Choosing N-representability conditions beyond P, Q and G: H₇⁻ as a centred hexagon with edges of 2.35 Å

H₇⁻, as a centred hexagon (centre last) with edges of 2.35 Å. We keep all 8 electrons, in 7 atom-centred combinations of RHF/6-31G orbitals. They are 1 = s(H1), 2 = s(H2), 3 = s(H3), 4 = s(H4), 5 = s(H5), 6 = s(H6), 7 = s(H7).

H = Σ h_pq E_pq + ½ Σ (pq|rs)(E_pq E_rs − δ_qr E_ps), where E_pq = a_p†a_q + b_p†b_q, and a and b annihilate up and down electrons. Our bounds are for this finite model, defined by these rounded integrals, with h_pq = h_qp, (pq|rs) = (qp|rs) = (rs|pq) and all others zero. Repulsion integrals under 3 were replaced by their mean field. All energies are in millihartree.
h11 = −1535, h22 = −1531, h33 = −1531, h44 = −1535, h55 = −1531, h66 = −1531, h77 = −1837, h12 = −31, h13 = 6, h14 = −1, h15 = 6, h16 = −31, h17 = −32, h23 = −40, h24 = 6, h25 = 1, h26 = −1, h27 = −30, h34 = −31, h35 = −1, h36 = 1, h37 = −30, h45 = −31, h46 = 6, h47 = −32, h56 = −40, h57 = −30, h67 = −30
(11|11) = 630, (11|22) = 228, (11|33) = 130, (11|44) = 115, (11|55) = 130, (11|66) = 228, (11|77) = 226, (22|22) = 599, (22|33) = 220, (22|44) = 130, (22|55) = 114, (22|66) = 136, (22|77) = 224, (33|33) = 599, (33|44) = 228, (33|55) = 136, (33|66) = 114, (33|77) = 224, (44|44) = 630, (44|55) = 228, (44|66) = 130, (44|77) = 226, (55|55) = 599, (55|66) = 220, (55|77) = 224, (66|66) = 599, (66|77) = 224, (77|77) = 674
(12|12) = 3, (16|16) = 3, (34|34) = 3, (45|45) = 3
(11|12) = −12, (11|13) = 3, (11|14) = 8, (11|15) = 3, (11|16) = −12, (11|17) = −8, (11|27) = 4, (11|47) = −4, (11|67) = 4, (22|12) = −9, (22|16) = −4, (22|17) = 4, (22|26) = 12, (22|27) = −5, (22|37) = 3, (22|57) = −3, (22|67) = −3, (33|27) = 3, (33|34) = −9, (33|35) = 12, (33|37) = −5, (33|45) = −4, (33|47) = 4, (33|57) = −3, (33|67) = −3, (44|14) = 8, (44|17) = −4, (44|24) = 3, (44|34) = −12, (44|37) = 4, (44|45) = −12, (44|46) = 3, (44|47) = −8, (44|57) = 4, (55|27) = −3, (55|34) = −4, (55|35) = 12, (55|37) = −3, (55|45) = −9, (55|47) = 4, (55|57) = −5, (55|67) = 3, (66|12) = −4, (66|16) = −9, (66|17) = 4, (66|26) = 12, (66|27) = −3, (66|37) = −3, (66|57) = 3, (66|67) = −5, (77|12) = 3, (77|16) = 3, (77|17) = −11, (77|23) = 4, (77|27) = −9, (77|34) = 3, (77|37) = −9, (77|45) = 3, (77|47) = −11, (77|56) = 4, (77|57) = −9, (77|67) = −9

How cheaply can we bound the energy E of the lowest singlet to within 3? The variational 2-RDM (two-electron reduced density matrix) lower bound, or bootstrap, is a semidefinite program. Its unknowns are the one- and two-body moments (expectation values), and it minimizes ⟨H⟩ under conditions that the true state meets. The moments that it finds, the minimizer, need not be those of any state. They can be taken real, and averaged over spin rotations. We start with the sum rules ⟨N⟩ = 8, ⟨E_pq N⟩ = 8⟨E_pq⟩ and ⟨S²⟩ = 0, and with ⟨O†O⟩ ≥ 0 for every O that removes two electrons (the P condition), adds two (Q) or moves one (G). At each step we try further conditions, going on to larger ones, up to a limit, if none gains much. We shortlist them by their results, and from that list keep the cheapest that meets the target, or else the cheapest that gains at least three quarters as much as the best.

For orbital 1, say, n1 = E11, q1 = n1 − 1, S1 is its spin, and s1 projects on single occupation. A configuration lists the number of electrons in each orbital. The upper bound comes from a trial state, here the lowest singlet eigenvector, at −7284.26. Its main configurations, with their weights rounded down, are 1211111 12.0%, 1121111 12.0%, 1111211 12.0%, 1111121 12.0%, 2111111 12.0%, 1112111 12.0%. Numbers are computed in floating point unless they are called proved. Proved bounds are rounded outwards. Unproved energies and gains can be off by 1 in their last digit, as we round them so that they add up. Working uses the printed numbers, an expectation value given without working uses the unrounded moments, and a 0 may be a small number rounded.

Step 1. P, Q and G give −7351.94, which leaves a gap of 67.68. We show a few of the moments, rounded, in units of 10⁻³. We mostly pick ones that differ a lot from the trial state's, or that a test below depends on.
moment | meaning | trial state | minimizer
s2 | s(H2) singly occupied | 809 | 818
q2q3 | excess electrons in s(H2) times excess electrons in s(H3) | −6 | −41
S1·S4 | spin correlation of s(H1) and s(H4) | −217 | −38
S2·S6 | spin correlation of s(H2) and s(H6) | −421 | −220
S3·S5 | spin correlation of s(H3) and s(H5) | −421 | −220
E21 | an electron from s(H1) to s(H2) | 286 | 314
E61 | an electron from s(H1) to s(H6) | 286 | 314
Against the trial state, the minimizer changes the terms of H that move no electrons by −48.9. Among the others, it saves most on moving an electron from s(H1) to s(H2) (−3.5), then an electron from s(H1) to s(H6) (−3.5), then an electron from s(H3) to s(H4) (−3.5).

To find the numbered tests, we scan thousands of simple inequalities at the minimizer, and pick a few that it breaks, favouring short ones with a large estimated gain.

(1) X = q2 + q3, the electrons in s(H2) and s(H3) less 2, takes integer values, so X² ≥ X.
⟨X⟩ = ⟨q2 + q3⟩ = 170 + 170 = 340
⟨X²⟩ = ⟨2 − s2 − s3 + 2 q2q3⟩ = 2000 − 818 − 818 + 2(−41) = 282
⟨½X(X − 1)⟩ = ½(282) − ½(340) = −29, which is impossible. The trial state gives 18.1.

Erdahl's T1 condition is ⟨O†O + OO†⟩ ≥ 0 for any sum O of products of three annihilators. The three-body terms cancel. T2 is like T1, but for products of a creator followed by two annihilators. Braces limit O to some orbitals. Three sets in braces give the orbitals for each of O's three factors. We can ask that a few orbitals have a positive reduced density matrix, with only the electron numbers and spins that the other orbitals can complete. Its higher moments are new unknowns, shared with any other condition on those orbitals. Occupation probabilities are only the diagonal of a density matrix: each pattern of up and down electrons on the orbitals gets a nonnegative probability.
A condition's cost is its number of Lagrange multipliers: one for an equation or inequality, and r(r + 1)/2 for each spin block with r rows, which makes 3724 for P, Q and G. Its least eigenvalue is that of its matrix at the current minimizer, in the moments' units, with a row for each distinct product of operators. Its gain is the rise in the bound when we add it and solve again. A density matrix has a row for each allowed state. Higher moments are chosen to make the least eigenvalue as large as possible, even where kept conditions share them.
To search for good orbitals for a type of condition, we estimate the gains of many choices, solve with up to three of the most promising, and list the best. Other candidates may just take the orbitals of a numbered test. In all we solve with 15 conditions, and list 7.
condition | cost | least eigenvalue | gain
density matrix of {2,3} | 15 | −3.6 | 1.40
(1) for every choice of orbitals | 21 | – | 5.18
occupation probabilities of {1,2,6} | 36 | −0.63 | 1.47
density matrix of {1,2,6} | 105 | −2.4 | 5.60
density matrices of {1,2,6} and {3,4,5} | 210 | −2.4 | 10.12
T1 on {1,2,6,7} | 220 | −46 | 6.59
T2 on {2,4,5,6,7}†{1,6}{1,6} | 225 | −26 | 0.43
We keep the density matrices of {1,2,6} and {3,4,5}, and the gap falls to 57.56.

Step 2.
moment | meaning | trial state | minimizer
s5 | s(H5) singly occupied | 809 | 812
q5q6 | excess electrons in s(H5) times excess electrons in s(H6) | −6 | −45
S1·S4 | spin correlation of s(H1) and s(H4) | −217 | −32
S2·S6 | spin correlation of s(H2) and s(H6) | −421 | −209
E32 | an electron from s(H2) to s(H3) | 196 | 298

(2) X = q5 + q6, the electrons in s(H5) and s(H6) less 2, takes integer values, so X² ≥ X.
⟨X⟩ = ⟨q5 + q6⟩ = 167 + 167 = 334
⟨X²⟩ = ⟨2 − s5 − s6 + 2 q5q6⟩ = 2000 − 812 − 812 + 2(−45) = 286
⟨½X(X − 1)⟩ = ½(286) − ½(334) = −24, which is impossible. The trial state gives 18.1. Mixing in 24/42.1 ≈ 57% of the trial state would repair it, so alone it can close at most that much of the gap.

T2′ extends T2 by letting each of its two squares add its own single annihilators, on any of the same orbitals, to O. Doublet or quartet limits O to that spin.
We solve with 44 conditions, and list 12. From a long list like this one we also drop some at random, but never the best of all.
condition | cost | least eigenvalue | gain
(2) alone | 1 | – | 0.84
density matrix of {5,6} | 15 | −3.0 | 0.84
density matrices of {1,4,7} and {3,4,7} | 210 | −1.4 | 1.26
T1 on {3,4,5,7} | 220 | −26 | 1.24
density matrices of {1,2,7}, {1,4,7} and {3,4,7} | 315 | −1.4 | 1.92
T1 on {3,4,6}{3,5,7}{4,5,7} | 583 | −32 | 2.11
T1 on {2,3,4,5,7} | 875 | −36 | 3.82
quartet T2 on {1,2,4,6,7} | 1275 | −46 | 1.66
T2′ on {3,5,7}†{3,4,5}{3,4,7} | 1446 | −27 | 1.27
T1 on {1,2,3,4,6,7} | 2695 | −68 | 10.10
T1 on {2,3,4,5,6,7} | 2695 | −58 | 10.62
quartet T2 on {1,2,3,4,7}†{1,2,3,4,7}{2,3,4,5,7} | 2850 | −52 | 3.14
We keep T1 on {2,3,4,5,6,7}, and the gap falls to 46.94.

Step 3.
moment | meaning | trial state | minimizer
s4 | s(H4) singly occupied | 800 | 829
q5q6 | excess electrons in s(H5) times excess electrons in s(H6) | −6 | −42
S1·S4 | spin correlation of s(H1) and s(H4) | −217 | −38
S3·S5 | spin correlation of s(H3) and s(H5) | −421 | −157
E32 | an electron from s(H2) to s(H3) | 196 | 259

(3) X = q4 + q5 + q6, the electrons in s(H4), s(H5) and s(H6) less 3, takes integer values, so X² ≥ X.
⟨X⟩ = ⟨q4 + q5 + q6⟩ = 130 + 170 + 169 = 469
⟨X²⟩ = ⟨3 − s4 − s5 − s6 + 2 q4q5 + 2 q4q6 + 2 q5q6⟩ = 3000 − 829 − 802 − 806 + 2(−29) + 2(10) + 2(−42) = 441
⟨½X(X − 1)⟩ = ½(441) − ½(469) = −14, which is impossible. The trial state gives 34. So alone it can close at most 14/48 ≈ 29% of the gap.

The Brillouin conditions are ⟨[H, E_pq]⟩ = 0, which holds in any eigenstate.
We solve with 18 conditions, and list 11.
condition | cost | least eigenvalue | gain
(3) alone | 1 | – | 0.22
Brillouin conditions | 21 | – | 0.20
occupation probabilities of {1,2,3} | 36 | −0.51 | 0.42
density matrix of {4,5,6} | 105 | −0.60 | 0.57
T1 on {1,2,4,6,7} | 875 | −32 | 2.98
T2 on {1,2,7}†{1,2,6}{1,6,7} | 1074 | −31 | 0.60
density matrices of {1,2,6,7} and {1,3,5,7} | 1804 | −1.2 | 9.12
T1 on {1,2,3,4,6,7} | 2695 | −52 | 6.18
quartet T2 on {1,2,4,6,7}†{1,4,5,6,7}{2,4,5,6,7} | 2850 | −46 | 2.47
all of T1 | 6958 | −70 | 15.66
T2′ on {1,2,3,4,5,6,7}†{1,7}{1,2,4,6,7} | 9226 | −62 | 5.89
We keep all of T1, and the gap falls to 31.28.

Step 4.
moment | meaning | trial state | minimizer
s1 | s(H1) singly occupied | 800 | 824
q2q3 | excess electrons in s(H2) times excess electrons in s(H3) | −6 | −43
S2·S6 | spin correlation of s(H2) and s(H6) | −421 | −205
S3·S5 | spin correlation of s(H3) and s(H5) | −421 | −205
E32 | an electron from s(H2) to s(H3) | 196 | 231
Against the trial state, the minimizer changes the terms of H that move no electrons by −20.4. Among the others, it saves most on moving an electron from s(H2) to s(H3) (−2.6), then an electron from s(H5) to s(H6) (−2.6), then an electron from s(H2) to s(H7) (−2.3).

(4) X = q1 + q2 + q3, the electrons in s(H1), s(H2) and s(H3) less 3, takes integer values, so X² ≥ X.
⟨X⟩ = ⟨q1 + q2 + q3⟩ = 130 + 170 + 170 = 470
⟨X²⟩ = ⟨3 − s1 − s2 − s3 + 2 q1q2 + 2 q1q3 + 2 q2q3⟩ = 3000 − 824 − 802 − 802 + 2(−31) + 2(13) + 2(−43) = 450
⟨½X(X − 1)⟩ = ½(450) − ½(470) = −10, which is impossible. The trial state gives 34. So alone it can close at most 10/44 ≈ 23% of the gap.

We solve with 12 conditions, and list 9.
condition | cost | least eigenvalue | gain
(4) alone | 1 | – | 0.12
Brillouin conditions | 21 | – | 0.01
occupation probabilities of {1,2,3} | 36 | −0.46 | 0.34
density matrix of {1,2,3} | 105 | −0.54 | 0.44
density matrix of {1,2,6,7} | 902 | −0.33 | 1.83
quartet T2 on {1,2,3,4,5,6,7}†{1,3,4,7}{2,3,4,7} | 2485 | −4.2 | 0.04
T2′ on {1,3,4,5,7} | 10455 | −21 | 1.16
quartet T2 | 10878 | −29 | 2.01
T2′ on {1,3,4,5,6,7} | 30201 | −38 | 4.71
We keep T2′ on {1,3,4,5,6,7}, and the gap falls to 26.57.

Step 5.
moment | meaning | trial state | minimizer
S1·S4 | spin correlation of s(H1) and s(H4) | −217 | −100
S2·S6 | spin correlation of s(H2) and s(H6) | −421 | −191
S3·S5 | spin correlation of s(H3) and s(H5) | −421 | −185
E32 | an electron from s(H2) to s(H3) | 196 | 256
E72 | an electron from s(H2) to s(H7) | 204 | 250

We solve with 5 conditions, and list 4.
condition | cost | least eigenvalue | gain
Brillouin conditions | 21 | – | 0.03
density matrix of {1,2,6,7} | 902 | −0.26 | 1.78
density matrices of {1,2,3,7} and {1,2,6,7} | 1804 | −0.42 | 3.95
quartet T2 | 10878 | −21 | 0.79
We keep the density matrices of {1,2,3,7} and {1,2,6,7}, and the gap falls to 22.62.

In one more step we solve with 5 conditions, but the one that we would keep narrows the gap by only 3%. We stop without it.

These five additions cost 41868, and fall short of the target. Leaving out each addition in turn would lose 0.00, 0.00, 2.90, 4.34 and 3.95. For comparison, P, Q and G would leave 31.46 with all of T1 at a cost of 6958, or 20.79 with all of T2′ at a cost of 74781.

For the conditions that we kept, the Lagrange multipliers write H as a constant plus terms with nonnegative expectation values (a sum-of-squares certificate, too long to print). Rounding them and the trial state, checking in exact arithmetic and rounding the result outwards proves −7306.89 ≤ E ≤ −7284.26.
Evaluating the certificate in the trial state shows where the remaining gap is, rounded so as to add up: 0.48 in P, 0.89 in Q, 2.49 in G, 0.04 in the density matrices of {1,2,6} and {3,4,5}, 7.30 in all of T1, 7.27 in T2′ on {1,3,4,5,6,7} and 4.15 in the density matrices of {1,2,3,7} and {1,2,6,7}. The other condition has under 0.01.